Exactly solvable pieces for the mixed-spin (1/2, 1) Heisenberg model on the trellis lattice with centred squares, J = (1, 1, 1, 1)

Spins 1/2 (A sites) and 1 (B sites) sit on the infinite trellis lattice with centred squares. Its 2D cell has three sites (A1, A2, B), and A1(1,0) is A1 shifted by (1,0) cells. Each cell's nine bonds form four symmetry classes:
class 1, J₁ = 1: A1–A1(1,0), A2–A2(1,0) (making chains)
class 2, J₂ = 1: A1–A2(0,−1), A1–A2(1,−1) (making chains)
class 3, J₃ = 1: A1–A2 (making dimers)
class 4, J₄ = 1: A1–B, A1–B(1,0), A2–B, A2–B(1,0) (spokes, making one-dimensional strands)
H = Σ J Sᵢ·Sⱼ counts each bond once, with ħ = 1. Bound the ground-state energy per site, e.

Decimal bounds are rounded outwards (lower ones down, upper ones up). Gaps and percentages come from the printed numbers.

Let cₖ be the mean of ⟨S·S⟩ over class k. The classes have 2/3, 2/3, 1/3 and 4/3 bonds per site, so e = (2/3)c₁ + (2/3)c₂ + (1/3)c₃ + (4/3)c₄. An operator inequality on a small piece, averaged over its symmetry copies, constrains c₁, c₂, c₃ and c₄ in any state. Minimizing e under such constraints gives a lower bound. A piece's sites are numbered as listed, and a sum of spins shares its letter with its quantum number.

Single bonds allow −3/4 ≤ c₁, c₂, c₃ ≤ 1/4 for spins 1/2 and 1/2 and −1 ≤ c₄ ≤ 1/2 for spins 1/2 and 1, so e ≥ −31/12, with the optimum c = (−3/4, −3/4, −3/4, −1).

Stars.
(a) On the four-arm star {A1, A2(0,−1), A2(1,−1), B, B(1,0)}, K = S₂+S₃+S₄+S₅ and T = S₁+K give S₁·K = (1/2)T(T+1) − (1/2)K(K+1) − 3/8, with minimum −2 at (K, T) = (3, 5/2) (next −3/2 at (2, 3/2), then −1 at (1, 1/2)). Its bonds 1–2, 1–3 (class 2) and 1–4, 1–5 (class 4) give 2c₂ + 2c₄ ≥ −2, which the last optimum's −7/2 violates.
(b) On the five-arm star {A1, A2, A1(1,0), A1(−1,0), B, B(1,0)}, K = S₂+…+S₆ and T = S₁+K give S₁·K = (1/2)T(T+1) − (1/2)K(K+1) − 3/8, with minimum −9/4 at (K, T) = (7/2, 3) (next −7/4 at (5/2, 2), then −5/4 at (3/2, 1)). Its bonds 1–3, 1–4 (class 1), 1–2 (class 3) and 1–5, 1–6 (class 4) give 2c₁ + c₃ + 2c₄ ≥ −9/4, which the last optimum's −17/4 violates.
By (a) and (b), e = (1/3)(2c₂ + 2c₄) + (1/3)(2c₁ + c₃ + 2c₄) ≥ −2/3 − 3/4 = −17/12, now at c = (−1/4, −1/4, −1/4, −3/4).

Simplices gain nothing, as c = (−1/4, −1/4, −1/4, −3/4) still satisfies all 3 inequalities kept for these pieces, which aren't listed here.

Complete multipartite pieces.
(c) On the braced square {A1, B, A2, A1(−1,0)}, K = S₃+S₄ and T = S₁+S₂+K give S₁·S₂ + S₁·K + S₂·K = (1/2)T(T+1) − (1/2)K(K+1) − 11/8, with minimum −2 at (K, T) = (1, 1/2) (next −1 at (0, 1/2), then −1/2 at (1, 3/2)). Its bonds 1–4 (class 1), 1–3 (class 3) and 1–2, 2–3, 2–4 (class 4) give c₁ + c₃ + 3c₄ ≥ −2, which the last optimum's −11/4 violates.
The new optimum also rests on a piece of an earlier kind.
(d) On the triangle {A1, A1(−1,0), A2(0,−1)}, T = S₁+S₂+S₃ gives S₁·S₂ + S₁·S₃ + S₂·S₃ = (1/2)T(T+1) − 9/8, with minimum −3/4 at T = 1/2 (next 3/4 at 3/2). Its bonds 1–2 (class 1) and 1–3, 2–3 (class 2) give c₁ + 2c₂ ≥ −3/4, which the last optimum's −3/4 just meets.
By c₃ ≤ 1/4, (a), (d) and (c), e = (1/15)(−c₃) + (1/15)(2c₂ + 2c₄) + (4/15)(c₁ + 2c₂) + (2/5)(c₁ + c₃ + 3c₄) ≥ −1/60 − 2/15 − 1/5 − 4/5 = −23/20, now at c = (−3/20, −3/10, 1/4, −7/10).

Pieces with weighted inner bonds.
(e) On the braced square {B, B(1,0), A1, A2}, K = S₁+S₂, L = S₃+S₄ and T = K+L give K·L + 3S₃·S₄ = (1/2)T(T+1) + L(L+1) − (1/2)K(K+1) − 9/4, with minimum −9/4 at (K, L, T) = (0, 0, 0), (1, 0, 1), (2, 0, 2) and (2, 1, 1) (next −5/4 at (1, 1, 0)). Its bonds 3–4 (class 3) and 1–3, 1–4, 2–3, 2–4 (class 4), counted with their weights, give 3c₃ + 4c₄ ≥ −9/4, which the last optimum's −41/20 satisfies.
(f) On the bow tie {B, A1, A1(−1,0), A2, A2(−1,0)}, K = S₂+S₃, L = S₄+S₅, M = K+L and T = S₁+M give S₁·M + S₄·S₅ + S₂·S₃ = (1/2)T(T+1) − (1/2)M(M+1) + (1/2)L(L+1) + (1/2)K(K+1) − 5/2, with minimum −5/2 at (K, L, M, T) = (0, 1, 1, 0) and (1, 1, 2, 1) (next −3/2), up to swapping like groups of sites. Its bonds 2–3, 4–5 (class 1) and 1–2, 1–3, 1–4, 1–5 (class 4) give 2c₁ + 4c₄ ≥ −5/2, which the last optimum's −31/10 violates.
(g) On the 6-site piece {A1, A2(0,−1), A2(1,−1), A2, B, B(1,0)}, K = S₂+S₃, L = S₅+S₆, M = S₄+L, N = K+M and T = S₁+N give 10S₁·N + 2S₄·L + 5S₂·S₃ = 5T(T+1) − 5N(N+1) + M(M+1) − L(L+1) + (5/2)K(K+1) − 33/4, with minimum −77/4 at (K, L, M, N, T) = (0, 2, 3/2, 3/2, 1), (0, 2, 5/2, 5/2, 2), (1, 2, 3/2, 5/2, 2) and (1, 2, 5/2, 7/2, 3) (next −61/4 at (0, 1, 3/2, 3/2, 1) and (1, 1, 3/2, 5/2, 2)). Its bonds 2–3 (class 1), 1–2, 1–3 (class 2), 1–4 (class 3) and 1–5, 1–6, 4–5, 4–6 (class 4), counted with their weights, give 5c₁ + 20c₂ + 10c₃ + 24c₄ ≥ −77/4, which the last optimum's −421/20 violates.
(h) On the three-triangle windmill {A1, A1(1,0), B(1,0), A1(−1,0), B, A2(0,−1), A2(1,−1)}, K = S₂+S₃, L = S₄+S₅, M = S₆+S₇, N = K+L+M and T = S₁+N give 6S₁·N + 3S₆·S₇ + 2S₄·S₅ + 2S₂·S₃ = 3T(T+1) − 3N(N+1) + (3/2)M(M+1) + L(L+1) + K(K+1) − 10, with minimum −49/4 at (K, L, M, N, T) = (1/2, 1/2, 0, 1, 1/2), (1/2, 1/2, 1, 2, 3/2), (1/2, 3/2, 0, 2, 3/2), (1/2, 3/2, 1, 3, 5/2) and others (next −37/4). Its bonds 1–2, 1–4, 6–7 (class 1), 1–6, 1–7 (class 2) and 1–3, 1–5, 2–3, 4–5 (class 4), counted with their weights, give 15c₁ + 12c₂ + 16c₄ ≥ −49/4, which the last optimum's −341/20 violates.
By (e), (f), (g) and (h), e = (7/108)(3c₃ + 4c₄) + (1/18)(2c₁ + 4c₄) + (1/72)(5c₁ + 20c₂ + 10c₃ + 24c₄) + (7/216)(15c₁ + 12c₂ + 16c₄) ≥ −7/48 − 5/36 − 77/288 − 343/864 = −205/216, now at c = (1/9, −109/432, 17/108, −49/72).

Trial states give upper bounds.
Put B down and A1 and A2 up, reversing with each step along the second axis. Then 0 of 2, 2 of 2, 0 of 1 and 4 of 4 bonds are antiparallel, so c = (1/4, −1/4, 1/4, −1/2) and e ≤ −7/12 < −0.5833.
On each antiparallel bond, with i up and j down, now apply exp(−2iθ SˣᵢSʸⱼ), and write s = sin θ, u = cos θ. These gates commute, and a partner of spin S shortens a site's mean spin by u^(2S). Summing 2S over a site's partners gives m = 6 (A1, A2) and 4 (B). With g = uᵐ⁻¹, a gated bond's ⟨S·S⟩ is multiplied by gᵢgⱼ + s(gᵢ + gⱼ), and any other's by u^(2S) for each partner that its ends don't share:
  c₁ = (1/4)u⁶
  c₂ = −(1/4)u¹⁰ − (1/2)su⁵
  c₃ = (1/4)u⁴
  c₄ = −(1/2)u⁸ − (1/2)su³ − (1/2)su⁵
At s = 0.24, c ≈ (0.2092, −0.2893, 0.2220, −0.6076) and e ≤ −0.7895.
Or isolate the triangle {A1, A2, B}, repeated in every cell. Rotation-averaged ground states make all other bonds vanish. On {A1, A2, B}, T = S₁+S₂+S₃ gives S₁·S₂ + S₁·S₃ + S₂·S₃ = (1/2)T(T+1) − 7/4, with minimum −7/4 at T = 0. So e ≤ (−7/4)/3 = −7/12 < −0.5833.

Each row keeps the pieces above it, except in the last column. Gaps run from the exact fractions above to the −0.7895 of the gated state, relative to its magnitude.
pieces added | inequalities kept for these pieces (the strongest for each left side) | e ≥ | gap | e ≥ from these and single bonds
single bonds | 8 | −2.5834 | 227% | −2.5834
stars | 36 | −1.4167 | 79% | −1.4167
simplices | 3 | −1.4167 | 79% | −1.4167
complete multipartite pieces | 7 | −1.1500 | 46% | −1.4167
pieces with weighted inner bonds | 148 | −0.9491 | 20% | −0.9491
The last column also rests on:
  c₁ + 2c₄ ≥ −7/4, from equal weights on the triangle {A1, A1(−1,0), B}
  c₃ + 2c₄ ≥ −7/4, from equal weights on the triangle {A1, A2, B}
  2c₂ + 2c₄ ≥ −5/2, from equal weights on the square {A1, A1(1,0), A2(1,−1), B(1,0)} (opposite corners first)
  2c₁ + 2c₂ ≥ −2, from equal weights on the square {A1, A2(0,−1), A1(−1,0), A2(1,−1)} (opposite corners first)
  for simplices, e = (1/3)(c₁ + 2c₂) + (1/3)(c₁ + 2c₄) + (1/3)(c₃ + 2c₄) ≥ −1/4 − 7/12 − 7/12 = −17/12
  for complete multipartite pieces, e = (1/6)(2c₂ + 2c₄) + (1/6)(2c₁ + 2c₂) + (1/3)(c₁ + c₃ + 3c₄) ≥ −5/12 − 1/3 − 2/3 = −17/12
Of the inequalities kept in all rows together, 182 aren't printed above, as no bound in the table needs them.

So −0.9491 ≤ e ≤ −0.7895. The gated state leaves slack 0.4856 in (e), 0.4880 in (f), 2.1476 in (g) and 2.1948 in (h). Multiplied by 7/108, 1/18, 1/72 and 7/216, that is 19.7%, 17.0%, 18.7% and 44.6% of the gap of 0.1596. With e ≤ −0.7895, single bonds and the lettered inequalities force −0.496 ≤ c₂ ≤ 0.241; c₃ ≥ −0.683; −0.750 ≤ c₄ ≤ −0.050.

Varying J₂ alone also uses:
  c₁ + 4c₂ + 4c₄ ≥ −15/4, from weights 2 (1–2, 1–3, 1–4, 1–5) and 1 (4–5) on the 5-site piece {A1, B, B(1,0), A2(0,−1), A2(1,−1)}
  6c₁ + 8c₄ ≥ −5, from weights 3 (1–2, 1–3, 1–4, 1–5) and 1 (2–3, 4–5) on the bow tie {A1, A1(1,0), B(1,0), A1(−1,0), B}
The bound is then a broken line:
J₂ | optimal c | e ≥
0 to 4/7 | (0, −3/16, 1/12, −5/8) | −29/36 − (1/8)J₂
4/7 to 8/5 | (1/9, −109/432, 17/108, −49/72) | −253/324 − (109/648)J₂
8/5 to 2 | (5/52, −11/26, 43/260, −7/13) | −467/780 − (11/39)J₂